The Hartree–Fock weight in AlAs, from energy moments

AlAs has a bond of 2.17 Å, with z pointing from Al to As. Ĥ is the Coulomb Hamiltonian of 8 electrons (38 more are frozen) in 9 orbitals: 10σ² 11σ² 5π⁴ of Hartree–Fock (RHF) in cc-pVTZ, and the span of their 5 most occupied MP2 natural virtuals. Its rounded integrals define a finite-basis problem, not the continuum one. Energies are in mEh, with totals counted from E(RHF) = −2476.069 Eh. The Fock levels are 10σ −725 (82% on As), 11σ −400 (66% on Al), 5π −285 (80% on As), 12σ −18 (57% on As), 6π 133 (69% on Al) and 2δ 452. Percentages are uncertified weights of orbitals on atoms and, below, of vectors in excitations i → a of the RHF determinant (only the largest are listed).

ψ is the lowest of 1380 ¹A₁ states (in C₂v), with energy E₀. Bound w = |⟨Φ|ψ⟩|², for the RHF determinant Φ, from its Lanczos coefficients a_k (diagonal) and b_k, which encode its energy moments, and a sharp floor under the second level. Bounds are rounded outwards. Widths are taken from the printed bounds; other table entries, intermediate steps and diagnostics use unrounded values.

As exceptions, (V/D)², the share of the variance and the share of the slack come from the printed numbers.

The second ¹A₁ level (93% 5π² → 12σ²), rounded down, is β = 7. A verified Cholesky factorization of Ĥ − β plus a rank-one term proves that only ψ lies below it (this step needs the whole matrix, and is not timed below). So w is Φ's whole weight below 7. These are the heaviest excitations in ψ, each with the norm V and mean energy D of its part of ĤΦ, and the first-order weight (V/D)² (all uncertified):
excitation | coupling V | energy D | (V/D)² | weight in ψ
11σ 5π → 12σ 6π | 142 | 600 | 0.056 | 0.033
5π² → 6π² | 135 | 625 | 0.047 | 0.032
11σ² → 12σ² | 89 | 370 | 0.058 | 0.027
11σ 5π → 6π 2δ | 110 | 911 | 0.015 | 0.0094
5π² → 2δ² | 137 | 1136 | 0.015 | 0.0092

Their V² make up 82% of the variance, b₁² = 306.72². With a₁ = 0, Cantelli's inequality gives w ≥ 7²/(7² + 306.72²) ≈ 0.00052. Next, a₂ = 985.90, so the Ritz values are 492.95 ∓ √(492.95² + 306.72²) = −87.63 and 1073.53. As E₀ is below the first, averaging (Ĥ − 1073.53)² in Φ gives w ≤ (306.72² + 1073.53²)/1161.16² ≈ 0.925 (Gauss). For the other side, the pivots of the Lanczos matrix minus β start from d₁ = −7, with d₂ = 985.90 − 7 + 306.72²/7 = 14418.5. Closing the chain with a* = β + b₂²/d₂ = 7 + 496.52²/14418.5 = 24.1 makes β an eigenvalue, with the levels −257, 7 and 1260 (Gauss–Radau) and the lowest eigenvector (1, −0.8380, 1.4800). No spectrum with these moments has less weight below β (Chebyshev–Markov–Stieltjes), so w ≥ 1/(1 + 0.8380² + 1.4800²) ≈ 0.256.

Repeating this for 10 steps (10 ms to find a_k and b_k), the lowest levels also enclose E₀ (Lehmann, Ritz). The last column uses the uncertified w = 0.8552:
k | a_k | b_k | d_k | a* | E₀ ≥ | E₀ ≤ | w ≥ | w ≤ | width/(1 − w)
1 | 0 | 307 | −7 | −13432 | −13439.4 | 0 | 0 | 1 | 6.9
2 | 986 | 497 | 14418 | 24 | −257.1 | −87.6 | 0.256 | 0.925 | 4.6
3 | 1540 | 754 | 1516 | 382 | −135.6 | −100.4 | 0.607 | 0.896 | 2.0
4 | 1658 | 913 | 1276 | 660 | −116.2 | −104.1 | 0.752 | 0.882 | 0.90
5 | 1906 | 1064 | 1246 | 916 | −111.1 | −105.6 | 0.804 | 0.873 | 0.48
6 | 1963 | 1086 | 1047 | 1133 | −109.5 | −106.6 | 0.823 | 0.866 | 0.30
7 | 2241 | 802 | 1108 | 588 | −108.5 | −107.2 | 0.838 | 0.859 | 0.15
8 | 2078 | 869 | 1490 | 514 | −107.84 | −107.44 | 0.8491 | 0.8569 | 0.054
9 | 1908 | 1062 | 1394 | 816 | −107.65 | −107.49 | 0.8528 | 0.8562 | 0.023
10 | 1928 | 1023 | 1113 | 947 | −107.593 | −107.519 | 0.8540 | 0.8558 | 0.012

At k = 3, 86% of the slack is in the lower bound, whose spectrum puts 0.31 at 7. The true second level has no weight, and the heaviest excited levels have 0.018 at 85 (54% 11σ → 12σ), 0.022 at 168 (41% 11σ 5π → 12σ 6π) and 0.012 at 652 (11% 11σ² 5π → 12σ² 6π), uncertified. Lowering β to −50 or −85 would leave w ≥ 0.283 or 0.024. Knowing E₀ = −107.55 would give Eckart's w ≥ 7/114.55 ≈ 0.061, and Gordon's w ≤ 1/(1 + (107.55/306.72)²) ≈ 0.891, and then [0.738, 0.872] at k = 2, [0.821, 0.864] at k = 3 and [0.840, 0.859] at k = 4.

Varying Al–As, with new orbitals each time:
Al–As | b₁ | a₂ | b₂ | β | w ≥ (Cantelli) | w at k = 2 | w later | heaviest excitation
1.90 Å | 317 | 1024 | 501 | 75 | 0.053 | [0.503, 0.926] | [0.8667, 0.8687] at k = 8 | 3.5% 11σ² → 12σ²
2.17 Å | 307 | 986 | 497 | 7 | 0.0005 | [0.256, 0.925] | [0.8528, 0.8562] at k = 9 | 3.3% 11σ 5π → 12σ 6π
2.50 Å | 287 | 978 | 496 | −35 | none | [0.062, 0.932] | [0.8418, 0.8452] at k = 12 | 3.7% 5π² → 6π²

So w falls at each step from 1.90 Å to 2.50 Å.